Blume–Capel model on the trellis lattice, with J₁, J₂, J₂′, J₅, h and D

The infinite trellis lattice has sites (0,0), (0,1), repeated with periods (2,0) and (1,2), with metric R² = x² + 3y². Each site has a spin S = 0 or ±1, and H = Σ J SᵢSⱼ + Σ D Sᵢ² − Σ h Sᵢ, counting each pair once, with couplings labelled by symmetry class.

class | R² | example | pairs per site
1 | 3 | (0,0) to (0,1) | 1/2
2 | 4 | (1,−1) to (0,0) | 1
2′ | 4 | (0,0) to (2,0) | 1
5 | 13 | (0,0) to (1,2) | 2

Bound the ground-state energy per site, E₀, for (J₁, J₂, J₂′, J₅, h, D) = (20, 5, 8, −4, 1, 14), (5, 3, −1, 1, 4, 4), (4, 1, 2, 1, 9, 2) and (12, 8, 5, 1, 19, 9).

With spatial averages M = ⟨S⟩, Q = ⟨S²⟩ and C = ⟨SᵢSⱼ⟩, the energy per site is E = (1/2)J₁C₁ + J₂C₂ + J₂′C₂′ + 2J₅C₅ − hM + DQ. An inequality that holds in every state of a small cluster can be averaged over all the cluster's symmetry images. That makes it a linear constraint on these moments in any configuration, periodic or not. Below, a, b, c, … are the values on a cluster's sites, in order, and brackets give the classes of their pairs. Each step adds a constraint that the last optimum violates, and minimizes E again. The steps were picked from a wider search, with the final certificate known.

For (20, 5, 8, −4, 1, 14), E = −M + 14Q + 10C₁ + 5C₂ + 8C₂′ − 8C₅. Term by term, E ≥ −32 at the moments (M, Q, C₁, C₂, C₂′, C₅) = (1, 0, −1, −1, −1, 1).
On the site a (0,0), the integer N = a has ⟨N⟩ = M and ⟨N²⟩ = Q, so N(N−1) ≥ 0 gives L₁ = −M + Q ≥ 0. It was −1 at the last optimum; now linear programming gives E ≥ −31 at (0, 0, −1, −1, −1, 1).
On (0,0), (1,2) [in class 5], (b−a)(b−a−1) ≥ 0 gives L₂ = Q − C₅ ≥ 0. It was −1; now E ≥ −23 at (0, 0, −1, −1, −1, 0).
On (0,0), (0,1) [in class 1], (a+b)(a+b+1) ≥ 0 gives L₃ = M + Q + C₁ ≥ 0. It was −1; now E ≥ −41/2 at (1/2, 1/2, −1, −1, −1, 1/2).
On the sites of L₃, (a+b)(a+b−1) ≥ 0 gives L₄ = −M + Q + C₁ ≥ 0. It was −1; now E ≥ −17 at (0, 1, −1, −1, −1, 1).
On the triangle a (1,−2), b (0,0), c (2,0) [bc in class 2′; ab, ac in 5], (b+c−a)(b+c−a+1) ≥ 0 gives L₅ = M + 3Q + 2C₂′ − 4C₅ ≥ 0. It was −3; now E ≥ −11 at (0, 1, −1, −1, −1, 1/4).
On (1,−1), (0,0), (2,0) [ab, ac in 2; bc in 2′], ab + ac + bc ≥ −1 in all 3³ states, so L₆ = 1 + 2C₂ + C₂′ ≥ 0. It was −2; now E ≥ −6 at (0, 1, −1, 0, −1, 1/4).
On the sites of L₅, −ab − ac + bc ≥ −1 in all 3³ states, so L₇ = 1 + C₂′ − 2C₅ ≥ 0. It was −1/2; now E ≥ −16/3 at (0, 2/3, −2/3, 0, −1, 0).
On (0,0), (2,0) [in class 2′], (a+b)(a+b−1) ≥ 0 gives L₈ = −M + Q + C₂′ ≥ 0. It was −1/3; now E ≥ −29/6 at (0, 2/3, −2/3, −1/6, −2/3, 1/6).
On the sites of L₆, b² + c² + ab + ac + 2bc ≥ 0 in all 3³ states, so L₉ = Q + C₂ + C₂′ ≥ 0. It was −1/6; now E ≥ −13/3 at (0, 2/3, −2/3, −1/3, −1/3, 1/3).
The certificate is E + 13/3 = (13/3)L₃ + (17/3)L₄ + (1/3)L₅ + L₆ + (10/3)L₇ + 3L₉, in which no term is negative. From above, a search of periodic cells suggests S = −1 where x + 3y ≡ 0, 1 mod 6; S = +1 for 3, 4; otherwise S = 0 (12-site cell). Per cell SᵢSⱼ sums to −4 over 6, −4 over 12, −4 over 12 and 8 over 24 pairs, which matches the optimum, so E₀ = −13/3.
Relative to the ordering energy (a uniformly random configuration’s energy minus this one’s), 28/3 + 13/3 = 41/3, the gap went 202%, 195%, 137%, 118%, 93%, 49%, 12%, 7.3%, 3.7%, 0, and dropping one constraint reopens it to 23% (L₃), 41% (L₄), 1.2% (L₅), 4.9% (L₆), 12% (L₇) or 3.7% (L₉). For general couplings the multipliers are (2J₁ − J₂ + 2J₂′ + 2J₅ − 3h − D)/6 on L₃, (J₁ + J₂ − 2J₂′ − 2J₅ + 3h + D)/6 on L₄, (2J₂ + 2D − J₁ − 4J₂′ − 4J₅)/6 on L₅, J₂ − J₂′ − J₅ on L₆, (J₁ − 2J₂ + 4J₂′ + J₅ − 2D)/3 on L₇ and 2J₂′ + 2J₅ − J₂ on L₉. Varying D alone, the proof holds for 13 ≤ D ≤ 19. Below 13 the structure is beaten by S = −1 where 2x − y ≡ 0, 3 mod 8; otherwise S = +1 (4-site cell), with moments (0, 1, −1, 0, −1, 0).

For (5, 3, −1, 1, 4, 4), E = −4M + 4Q + (5/2)C₁ + 3C₂ − C₂′ + 2C₅. With L₁ to L₉, E ≥ −6 at (1, 1, 0, −1, 1, −1).
On (1,−1), (0,0) [in class 2], (a+b)(a+b−1) ≥ 0 gives L₁₀ = −M + Q + C₂ ≥ 0. It was −1; now E ≥ −9/2 at (0, 1, −1, −1, 1, −1).
On (0,0), (0,1), (1,2) [ab in 1; bc in 2; ac in 5], (a+b+c)(a+b+c−1) ≥ 0 gives L₁₁ = −3M + 3Q + 2C₁ + 2C₂ + 2C₅ ≥ 0. It was −3; now E ≥ −3/2 at (0, 1, −1, −1, 1, 1/2).
On the sites of L₁₁, −a − 2b − c + 2b² + 2ab + ac + 2bc ≥ −1 in all 3³ states, so L₁₂ = 1 − 4M + 2Q + 2C₁ + 2C₂ + C₅ ≥ 0. It was −1/2; now E ≥ −11/8 at (−1/8, 7/8, −3/4, −1, 1, 1/4).
On the sites of L₈, (a−b)(a−b−1) ≥ 0 gives L₁₃ = Q − C₂′ ≥ 0. It was −1/8; now E ≥ −9/7 at (−1/7, 1, −6/7, −1, 1, 1/7).
On a (1,−1), b (0,0), c (0,1), d (1,2), add these lines, whose means follow the arrows:
  −(a + d) − 2(b + c) → −6M
  2(b² + c²) → 4Q
  4bc → 4C₁
  3ab + 2cd → 5C₂
  2ac + bd → 3C₅
Over 3⁴ states the least sum is −2, so L₁₄ = 2 − 6M + 4Q + 4C₁ + 5C₂ + 3C₅ ≥ 0. It was −8/7; now E ≥ −7/8 at (1/2, 1, 1/4, −1/2, 1, −1/2).
The certificate is E + 7/8 = (1/8)L₁₀ + (3/8)L₁₁ + (1/8)L₁₂ + L₁₃ + (3/8)L₁₄. Take S = −1 where y ≡ 0, 5 mod 8; S = 0 for 2, 3; otherwise S = +1 (8-site cell). Per cell SᵢSⱼ sums to −1 over 4, −4 over 8, 6 over 8 and 0 over 16 pairs, and the moments are (1/4, 3/4, −1/4, −1/2, 3/4, 0), so E₀ = −7/8.
Relative to the ordering energy, 8/3 + 7/8 = 85/24, the gap went 145%, 102%, 18%, 14%, 12%, 0, and dropping one constraint reopens it to 2.6% (L₁₀), 15% (L₁₁), 3.5% (L₁₂), 12% (L₁₃) or 12% (L₁₄). The simpler choice of S = −1 where y ≡ 0 mod 3; otherwise S = +1 (6-site cell) has moments (1/3, 1, −1/3, −1/3, 1, −1/3), so the certificate's nonzero term is L₁₀ = 1/3, and it lies (1/8)·(1/3) = 1/24 above the lower bound.

For (4, 1, 2, 1, 9, 2), E = −9M + 2Q + 2C₁ + C₂ + 2C₂′ + 2C₅. With L₁ to L₁₄, E ≥ −8 at (1, 1, 0, 1, 0, −1).
On the sites of L₈, −a − b + ab ≥ −1 in all 3² states, so L₁₅ = 1 − 2M + C₂′ ≥ 0. It was −1; now E ≥ −6 at (1, 1, 0, 1, 1, −1).
On the sites of L₃, −a − b + ab ≥ −1 in all 3² states, so L₁₆ = 1 − 2M + C₁ ≥ 0. It was −1; now E ≥ −5 at (1, 1, 1, 0, 1, −1).
On a (0,0), b (0,1), c (−1,2), d (1,2) [ab in 1; bc, bd in 2; cd in 2′; ac, ad in 5], N = a+b+c+d has ⟨N⟩ = 4M and ⟨N²⟩ = 4Q + 2C₁ + 4C₂ + 2C₂′ + 4C₅, so (N−1)(N−2) ≥ 0 gives L₁₇ = 1 − 6M + 2Q + C₁ + 2C₂ + C₂′ + 2C₅ ≥ 0. It was −3; now E ≥ −15/4 at (1/4, 3/4, −1/2, 1, −1/2, −1).
On a (0,0), b (0,1), c (−1,2), d (1,2), add:
  −b − 2(a + c + d) → −7M
  a² + c² + d² → 3Q
  ab → C₁
  bc + bd → 2C₂
  2cd → 2C₂′
  2(ac + ad) → 4C₅
Over 3⁴ states the least sum is −1, so L₁₈ = 1 − 7M + 3Q + C₁ + 2C₂ + 2C₂′ + 4C₅ ≥ 0. It was −2; now E ≥ −3 at (1, 1, 1, 1, 1, −1/2).
On a (0,0), b (2,0), c (−1,2), d (1,2), e (3,2), add:
  −3(a + b) − 4(c + e) − 7d → −21M
  3d² + 2(c² + e²) + a² + b² → 9Q
  4(cd + de) + 2ab → 10C₂′
  2(ac + ad + bd + be) → 8C₅
Over 3⁵ states the least sum is −4, so L₁₉ = 4 − 21M + 9Q + 10C₂′ + 8C₅ ≥ 0. It was −2; now E ≥ −14/5 at (3/5, 1, 1/5, 2/5, 1/5, −3/10).
The certificate is E + 14/5 = (2/5)L₁₅ + (3/2)L₁₆ + (2/5)L₁₇ + (1/10)L₁₈ + (1/10)L₁₉. Take S = −1 where x + 5y ≡ 0, 3 mod 10; S = 0 for 6, 7; otherwise S = +1 (20-site cell). Per cell SᵢSⱼ sums to −2 over 10, 4 over 20, −4 over 20 and −4 over 40 pairs, and the moments are (2/5, 4/5, −1/5, 1/5, −1/5, −1/10), so E₀ = −14/5.
Relative to the ordering energy, 4/3 + 14/5 = 62/15, the gap went 126%, 77%, 53%, 23%, 4.8%, 0, and dropping one constraint reopens it to 3.1% (L₁₅), 29% (L₁₆), 4.8% (L₁₇), 1.6% (L₁₈) or 4.8% (L₁₉). The simpler choice of S = −1 where 2x + 7y ≡ 0, 3, 6 mod 14; S = 0 for 9, 11, 12; otherwise S = +1 (14-site cell) has moments (5/14, 11/14, −2/7, 1/7, −2/7, −1/14), so the certificate's nonzero term is L₁₉ = 1/7, and it lies (1/10)·(1/7) = 1/70 above the lower bound.

For (12, 8, 5, 1, 19, 9), E = −19M + 9Q + 6C₁ + 8C₂ + 5C₂′ + 2C₅. With L₁ to L₁₉, E ≥ −26/5 at (3/10, 7/10, −2/5, −2/5, −1/5, 2/5).
On the sites of L₆, (a+b+c)(a+b+c−1) ≥ 0 gives L₂₀ = −3M + 3Q + 4C₂ + 2C₂′ ≥ 0. It was −4/5; now E ≥ −13/3 at (1/6, 5/6, −2/3, −1/6, −2/3, 0).
On the sites of L₁₈, add:
  −a − 2(b + c + d) → −7M
  b² + c² + d² → 3Q
  ab → C₁
  2(bc + bd) → 4C₂
  2cd → 2C₂′
  ac + ad → 2C₅
Over 3⁴ states the least sum is −1, so L₂₁ = 1 − 7M + 3Q + C₁ + 4C₂ + 2C₂′ + 2C₅ ≥ 0. It was −1/3; now E ≥ −4 at (1/2, 1/2, 0, 0, 0, 1/2).
On a (−2,0), b (0,0), c (2,0), d (0,1), e (−1,2), f (1,2), add:
  −(e + f) − 2(a + c) − 3d − 6b → −15M
  4b² + d² + e² + f² → 7Q
  2bd → 2C₁
  2(de + df) → 4C₂
  4(ab + bc) + 2ef → 10C₂′
  −2(ae + be + bf + cf) → −8C₅
Over 3⁶ states the least sum is −6, so L₂₂ = 6 − 15M + 7Q + 2C₁ + 4C₂ + 10C₂′ − 8C₅ ≥ 0. It was −2; now E ≥ −47/12 at (1/6, 5/6, −2/3, −5/24, −7/12, 1/6).
On the sites of L₁₈, add:
  −2(a + c + d) − 3b → −9M
  2b² + a² + c² + d² → 5Q
  3ab → 3C₁
  3(bc + bd) → 6C₂
  2cd → 2C₂′
  2(ac + ad) → 4C₅
Over 3⁴ states the least sum is −1, so L₂₃ = 1 − 9M + 5Q + 3C₁ + 6C₂ + 2C₂′ + 4C₅ ≥ 0. It was −1/12; now E ≥ −39/10 at (1/5, 4/5, −3/5, −1/5, −1/2, 1/5).
The certificate is E + 39/10 = (23/10)L₄ + (8/5)L₁₆ + (7/20)L₂₀ + (6/5)L₂₁ + (3/20)L₂₂ + (1/5)L₂₃. Take S = 0 where 2x + 5y ≡ 0, 4 mod 10; S = −1 for 1, 2, 3; otherwise S = +1 (10-site cell). Per cell SᵢSⱼ sums to −3 over 5, −2 over 10, −5 over 10 and 4 over 20 pairs, which matches the optimum, so E₀ = −39/10.
Relative to the ordering energy, 6 + 39/10 = 99/10, the gap went 13%, 4.4%, 1.0%, 0.17%, 0, and dropping one constraint reopens it to 7.7% (L₄), 5.0% (L₁₆), 1.0% (L₂₀), 2.3% (L₂₁), 1.0% (L₂₂) or 0.17% (L₂₃). As Q = 4/5 + (7/5)L₄ − (7/10)L₁₆ + (1/20)L₂₀ + (3/5)L₂₁ − (1/20)L₂₂ − (2/5)L₂₃, any configuration within ε of E₀ has 4/5 − 2ε ≤ Q ≤ 4/5 + (14/23)ε.

The searches whose results were kept took 0.9 s.